Moment hierarchy for a Kitaev–Heisenberg-type model on a three-coordinated hexagonal net, K = (−1, −1), J = 0.3

Spins 1/2 with Pauli matrices σ = (X, Y, Z) sit on an infinite three-coordinated hexagonal net. Its 3D cell has six sites (A1 to A6), and A4(1,0,1) is A4 shifted by (1,0,1) cells. Each cell's nine bonds form two symmetry classes:
class 1, K₁ = −1: x-bonds A1–A2, A3–A5, A4–A6 (making dimers)
class 2, K₂ = −1: y-bonds A1–A3, A2–A4(1,0,1), A5–A6(1,0,0); z-bonds A1–A6(0,−1,1), A2–A5(0,−1,0), A3–A4 (making chains)
H = Σ K σᵞᵢσᵞⱼ + J Σ σᵢ·σⱼ counts each bond once, with J = 0.3. Here γ is the bond's own axis. Bound the ground-state energy per site, e.

Bounds and proved ranges are rounded outwards (lower ends down, upper ends up), and a tiny safety margin can shift even round values. Gaps and percentages come from the printed numbers.

Let k₁, k₂ be the means of ⟨σᵞσᵞ⟩ over each class and c₁, c₂ those of ⟨σ·σ⟩ over each class. Then e = −0.5 k₁ − k₂ + 0.15 c₁ + 0.3 c₂. A symmetry that permutes the bonds' axes permutes X, Y and Z with them, by a rotation that includes time reversal if the permutation is odd. One bond is diagonal in Bell states, with levels 0.1, 1.3, −0.7, −0.7. Term by term, e ≥ −(3/2) × 0.7 = −1.0500.

Any state bounds e from above. These repeat a unit along the given cell vectors, perhaps with commuting or disjoint gates on top, so that interval arithmetic can evaluate them on the infinite lattice.
optimized unit | repeated by | e ≤
twelve unentangled spins | (1,0,0) (0,1,0) (0,0,2) | −0.65 + 10⁻⁶
twelve spins with 18 commuting gates exp(−iθSᶻSᶻ), one a bond, in local axes | (1,0,0) (0,1,0) (0,0,2) | −0.6889
one 16-site and one 8-site cluster | (1,2,0) (1,0,0) (0,0,2) | −0.6785
one 12-site cluster joined by one 4-site, two 3-site and one 2-site gate | (1,0,0) (0,1,0) (0,0,2) | −0.6904

The matrix ⟨P†Q⟩ over any list of operators is positive semidefinite in every state. A ground state averaged over symmetries keeps its energy, so entries can be equated under translations and 12 point operations, and many vanish or coincide by spin symmetries and time reversal. Optimizing over the remaining entries, or moments, is a semidefinite program, whose dual certificate is verified in interval arithmetic. The list is centred on A1, with 1 included, and reach is the sum of an operator's sites' distances from the centre, in bonds. For example, with A1, A2, A3, A6(0,−1,1) as sites 0 to 3, the matrix's real part includes
P \ Q | X₀ | X₁ | X₂ | iZ₀Y₂ | iZ₀Y₃
X₀ | 1 | k₁ | ⟨X₀X₂⟩ | k₂ | ⟨Y₀Y₃⟩
X₁ | k₁ | 1 | ⟨X₁X₂⟩ | 0 | 0
X₂ | ⟨X₀X₂⟩ | ⟨X₁X₂⟩ | 1 | −⟨Y₀Y₃⟩ | 0
iZ₀Y₂ | k₂ | 0 | −⟨Y₀Y₃⟩ | 1 | ⟨Y₂Y₃⟩
iZ₀Y₃ | ⟨Y₀Y₃⟩ | 0 | 0 | ⟨Y₂Y₃⟩ | 1

rung | operators added (how many) | moments | e ≥ | relative gap to −0.6904 | uncertified k₁, k₂, c₁, c₂ | seconds
1 | X, Y, Z to reach 1 (12); H's own bond strings to reach 1 (9) | 10 | −0.7682 | 11% | 0.57, 0.57, 0.19, 0.19 | <0.1
2 | X, Y, Z to reach 3 (66); H's own bond strings to reach 3 (27) | 241 | −0.7682 | 11% | 0.57, 0.57, 0.19, 0.19 | <0.1
3 | other Pauli strings on bonds to reach 3 (54) | 361 | −0.7289 | 5.6% | 0.51, 0.51, 0.09, 0.09 | 0.1
4 | products of spins two steps apart to reach 2 (81) | 750 | −0.7137 | 3.4% | 0.49, 0.49, 0.06, 0.05 | 0.3
5 | three-spin products to reach 3 (243) | 1380 | −0.7037 | 1.9% | 0.47, 0.47, 0.01, 0.01 | 2
6 | X, Y, Z to reach 4 (138); H's own bond strings to reach 5 (63); other Pauli strings on bonds to reach 5 (126) | 4270 | −0.7006 | 1.5% | 0.58, 0.41, 0.24, −0.11 | 16
Three-spin products live on connected triples.

Starting from rung 5's −0.7037, each group of operators is either dropped or extended by one shell, and the extensions' gains were used to choose rung 6:
operators | e ≥ if dropped | next reach (how many) | moments | e ≥ if extended
X, Y, Z | −0.7040 | 4 (138) | 2842 | −0.7027
H's own bond strings | −0.7037 | 5 (63) | 1992 | −0.7030
other Pauli strings on bonds | −0.7040 | 5 (126) | 2196 | −0.7014
products of spins two steps apart | −0.7043 | not run | – | –
three-spin products | −0.7137 | 5 (324) | 3173 | −0.7029
Dropping three-spin products costs most, 0.01 or 75% of that rung's gap. Of the extensions that were run, that of other Pauli strings on bonds gains most, 0.0023 or 17% of that rung's gap. Adding other Pauli strings on bonds gained 0.0393 at first, but only 0.0003 of that is lost by dropping them now.

Rung 6 raises the −1.0500 found by hand to −0.7006, with a separate certificate that isn't printed. So −0.7006 ≤ e ≤ −0.6904, which is 0.0404 to 0.0506 below the unentangled state's −0.65. Diagonalizing 12 sites with periods (1,0,0) (0,1,0) (0,0,2) gives an uncertified −0.6946. Minimizing and maximizing a mean under rung 5 and e ≤ −0.6904 bounds it too.
symmetry-averaged mean | rung 6, uncertified | best trial state | proved range
k₁ | 0.584 | 0.918 | 0.079 to 0.955
k₂ | 0.410 | 0.200 | 0.152 to 0.628
c₁ | 0.238 | 0.906 | not run
c₂ | −0.114 | −0.557 | −0.672 to 0.350

At other values of J, rung 5 and a state with commuting gates, its repeating unit and angles chosen afresh for each row, give these bounds, beside the rung's uncertified means:
J | e ≥ | e ≤ | relative gap | k₁ | k₂ | c₁ | c₂
−0.3 | −1.1523 | −1.0975 | 5.0% | 0.52 | 0.52 | 0.84 | 0.84
−0.1 | −0.9159 | −0.8397 | 9.1% | 0.54 | 0.54 | 0.71 | 0.71
0.1 | −0.7545 | −0.6966 | 8.3% | 0.54 | 0.54 | 0.34 | 0.34
0.5 | −0.7501 | −0.7499 | 0.027% | 0.32 | 0.34 | −0.35 | −0.32
0.7 | −0.9369 | −0.8887 | 5.4% | −0.07 | −0.09 | −0.99 | −1.03
1.1 | −1.7908 | −1.5983 | 12% | −0.47 | −0.47 | −1.52 | −1.52